Casimir inequalities for the spin-(½, 1, ½) Heisenberg triangular tube

Each cell n ∈ ℤ has spins aₙ, bₙ and cₙ of lengths ½, 1 and ½ (ħ = 1), and

H = Σₙ [aₙ·aₙ₊₁ + bₙ·bₙ₊₁ + cₙ·cₙ₊₁ + aₙ·bₙ + bₙ·cₙ + aₙ·cₙ].

Bound the ground-state energy per cell, e, in exact rationals by adding angular momenta.

Bounds and percentage ranges are rounded outwards (lower ends down, upper ends up), but a fraction's decimal after ≈ is rounded to the nearest. The gap and percentages come from the printed bounds.

Averaged over n, let x = ⟨aₙ·aₙ₊₁ + cₙ·cₙ₊₁⟩/2, y = ⟨bₙ·bₙ₊₁⟩, z = ⟨aₙ·bₙ + bₙ·cₙ⟩/2 and u = ⟨aₙ·cₙ⟩, so that e = 2x + y + 2z + u. A block here is two groups of spins, with one coupling inside each and one between them. The pairs in a group of total length A add up to [A(A + 1) − Σs(s + 1)]/2, and groups of lengths A ≥ B have a scalar product in [−B(A + 1), AB]. A block's lowest level, averaged over its images under the lattice's symmetries, is a linear inequality on the means, and a linear program combines these.

Single bonds give x ≥ −3/4, y ≥ −2, z ≥ −1 and u ≥ −3/4, so e ≥ −3/2 − 2 − 2 − 3/4 = −25/4 = −6.25.

Blocks of three spins:
- a₂·(a₁ + a₃) ≥ −½×(1 + 1), so x ≥ −1/2 (the last optimum had −3/4).
- a₁·(b₁ + a₂) ≥ −½×(3/2 + 1), so x + z ≥ −5/4 (was −7/4).
- b₂·(b₁ + b₃) ≥ −1×(2 + 1), so y ≥ −3/2 (was −2).
- With a₁ + c₁ of length 0 or 1, b₁·(a₁ + c₁) + 2 a₁·c₁ is at least 0 − 3/2 = −3/2 or −2 + 1/2 = −3/2, so z + u ≥ −3/4 (was −7/4).
Then e = x + (x + z) + y + (z + u) ≥ −1/2 − 5/4 − 3/2 − 3/4 = −4. An optimal point is x = −1/2, y = −3/2, z = −3/4, u = 0.

Blocks of four spins:
- a₂·(a₁ + b₂ + a₃) ≥ −½×(2 + 1), so 2x + z ≥ −3/2 (was −7/4).
Then e = (2x + z) + y + (z + u) ≥ −3/2 − 3/2 − 3/4 = −15/4 = −3.75. An optimal point is x = −1/2, y = −3/2, z = −1/2, u = −1/4. Such blocks of five or six gain nothing in x, y, z and u alone.

Bring in the uncoupled p = ⟨aₙ·bₙ₊₁ + bₙ·aₙ₊₁ + bₙ·cₙ₊₁ + cₙ·bₙ₊₁⟩/4, which must cancel in the end:
- With a₂ + b₂ of length ½ or 3/2, 3 (a₂ + b₂)·(b₁ + c₂ + b₃) + 7 a₂·b₂ is at least −21/4 − 7 = −49/4 or −63/4 + 7/2 = −49/4, so 6y + 10z + 3u + 6p ≥ −49/4.
- With a₁ + c₁ of length 0 or 1, −b₂·(a₁ + c₁) + a₁·c₁ is at least 0 − 3/4 = −3/4 or −1 + 1/4 = −3/4, so u − 2p ≥ −3/4.
Then e = (4/3)x + (1/3)(2x + z) + (1/6)(6y + 10z + 3u + 6p) + (1/2)(u − 2p) ≥ −2/3 − 1/2 − 49/24 − 3/8 = −43/12 ≈ −3.5833. An optimal point is x = −1/2, y = −25/18, z = −1/2, u = −7/36, p = 5/18.

Bring in the uncoupled q = ⟨aₙ·cₙ₊₁ + cₙ·aₙ₊₁⟩/2, r = ⟨aₙ·aₙ₊₂ + cₙ·cₙ₊₂⟩/2 and t = ⟨bₙ·bₙ₊₂⟩, which must cancel in the end:
- With a₁ + b₂ + c₂ + a₃ of length ½, 3/2 or 5/2, 5 a₂·(a₁ + b₂ + c₂ + a₃) + a₁·b₂ + a₁·c₂ + a₁·a₃ + b₂·c₂ + b₂·a₃ + c₂·a₃ is at least −15/4 − 7/4 = −11/2, −25/4 − 1/4 = −13/2 or −35/4 + 9/4 = −13/2, so 10x + 6z + 5u + 2p + 2q + r ≥ −13/2.
- With a₁ + b₂ + a₃ of length 0, 1 or 2, 4 a₂·(a₁ + b₂ + a₃) + a₁·b₂ + a₁·a₃ + b₂·a₃ is at least 0 − 7/4 = −7/4, −4 − 3/4 = −19/4 or −6 + 5/4 = −19/4, so 8x + 4z + 2p + r ≥ −19/4.
- With b₁ + a₂ + c₂ + b₃ of length 0, 1, 2 or 3, 3 b₂·(b₁ + a₂ + c₂ + b₃) + b₁·a₂ + b₁·c₂ + b₁·b₃ + a₂·c₂ + a₂·b₃ + c₂·b₃ is at least 0 − 11/4 = −11/4, −6 − 7/4 = −31/4, −9 + 1/4 = −35/4 or −12 + 13/4 = −35/4, so 6y + 6z + u + 4p + t ≥ −35/4.
- With b₁ + c₁ of length ½ or 3/2, −3 a₂·(b₁ + c₁) + b₁·c₁ is at least −3/4 − 1 = −7/4 or −9/4 + 1/2 = −7/4, so z − 3p − 3q ≥ −7/4.
- a₁·a₃ ≤ ½×½, so r ≤ 1/4.
- b₁·b₃ ≤ 1×1, so t ≤ 1.
Then e = (1/4)x + (3/40)(10x + 6z + 5u + 2p + 2q + r) + (1/8)(8x + 4z + 2p + r) + (1/6)(6y + 6z + u + 4p + t) + (1/20)(z − 3p − 3q) + (11/24)(u − 2p) − (1/5)r − (1/6)t ≥ −1/8 − 39/80 − 19/32 − 35/24 − 7/80 − 11/32 − 1/20 − 1/6 = −53/16 = −3.3125. An optimal point is x = −1/2, y = −23/16, z = −7/16, u = 0, p = 3/8, q = 1/16, r = 1/4, t = 1.

All two-group blocks of up to six among seven consecutive spins (ordered a₁, b₁, c₁, a₂, …), with 10 unknowns, give e ≥ −397/120 ≈ −3.3083 from 9 inequalities, a separate certificate that is not printed. The uncoupled p, q, r and t were picked with hindsight, by trying subsets of the means in this program's certificate.

From above, take products of blocks in which two groups at full length are coupled to their least total spin. The projection theorem gives the moments, and a bond between blocks has their product. Periods of 1, 2 and 3 cells were searched.
- Single spins, repeated every two cells: point a₁, c₁, b₂ up and b₁, a₂, c₂ down. Then x = −1/4, y = −1, z = −1/2 and u = 1/4, so e ≤ −9/4 = −2.25.
- Pairs: nothing lower was found.
- Up to four spins, repeated every two cells: couple b₁ + a₂ (spin 3/2) with a₁ to total spin 1, pointing up, so that ⟨a₁·b₁⟩ = −5/6, ⟨a₁·a₂⟩ = −5/12, ⟨bᶻ₁⟩ = 5/6, ⟨aᶻ₂⟩ = 5/12 and ⟨aᶻ₁⟩ = −1/4; couple c₁ + b₂ (spin 3/2) with c₂ to total spin 1, pointing down, so that ⟨c₁·c₂⟩ = −5/12, ⟨b₂·c₂⟩ = −5/6, ⟨cᶻ₁⟩ = −5/12, ⟨bᶻ₂⟩ = −5/6 and ⟨cᶻ₂⟩ = 1/4. Then x = (−2×5/12 − 2×5/48)/4 = −25/96, y = −25/36, z = (−2×5/6 − 2×25/72)/4 = −85/144 and u = 5/48, so e ≤ −55/24 ≈ −2.2917.

Numerically, weighted clusters of 11 spins certify e ≥ −3.19801 (1 s for the best cluster tried), and a matrix-product state of bond dimension 32 certifies e ≤ −3.037 (2 s). The gap between the rational bounds −397/120 (from all two-group blocks) and −55/24 is 1.017, about 33% of |e| ≈ 3.037. By the numerical bounds, the rational lower bound's own error is 10 to 27% of that gap.

The matrix-product state has x = −0.3720, y = −1.1961, z = −0.6209, u = 0.1445, p = 0.4022, q = −0.1250, r = 0.1700 and t = 0.7260 (uncertified). Its excess over −53/16, which includes its own error, is the sum of each inequality's slack times its multiplier:

inequality | slack | multiplier | product
x ≥ −1/2 | 0.1280 | 1/4 | 0.0320
10x + 6z + 5u + 2p + 2q + r ≥ −13/2 | 0.5015 | 3/40 | 0.0376
8x + 4z + 2p + r ≥ −19/4 | 0.2648 | 1/8 | 0.0331
6y + 6z + u + 4p + t ≥ −35/4 | 0.3273 | 1/6 | 0.0546
z − 3p − 3q ≥ −7/4 | 0.2975 | 1/20 | 0.0149
u − 2p ≥ −3/4 | 0.0901 | 11/24 | 0.0413
r ≤ 1/4 | 0.0800 | 1/5 | 0.0160
t ≤ 1 | 0.2740 | 1/6 | 0.0457

These products, from the rounded means, add up to 0.2752.

With coupling J on the u bonds, e = 2x + y + 2z + Ju. Keep to coupled pairs. Other blocks then matter too:
- b₂·(b₁ + a₂ + c₂ + b₃) ≥ −1×(3 + 1), so y + z ≥ −2.
- b₂·(b₁ + a₂ + b₃) ≥ −1×(5/2 + 1), so 2y + z ≥ −7/2.
- a₂·(a₁ + c₂ + a₃) ≥ −½×(3/2 + 1), so 2x + u ≥ −5/4.

J | optimal x, y, z, u | e ≥
0 to 3 | −1/2, −3/2, −1/2, −1/4 | −7/2 − (1/4)J
3 to 4 | −1/4, −3/2, 0, −3/4 | −2 − (3/4)J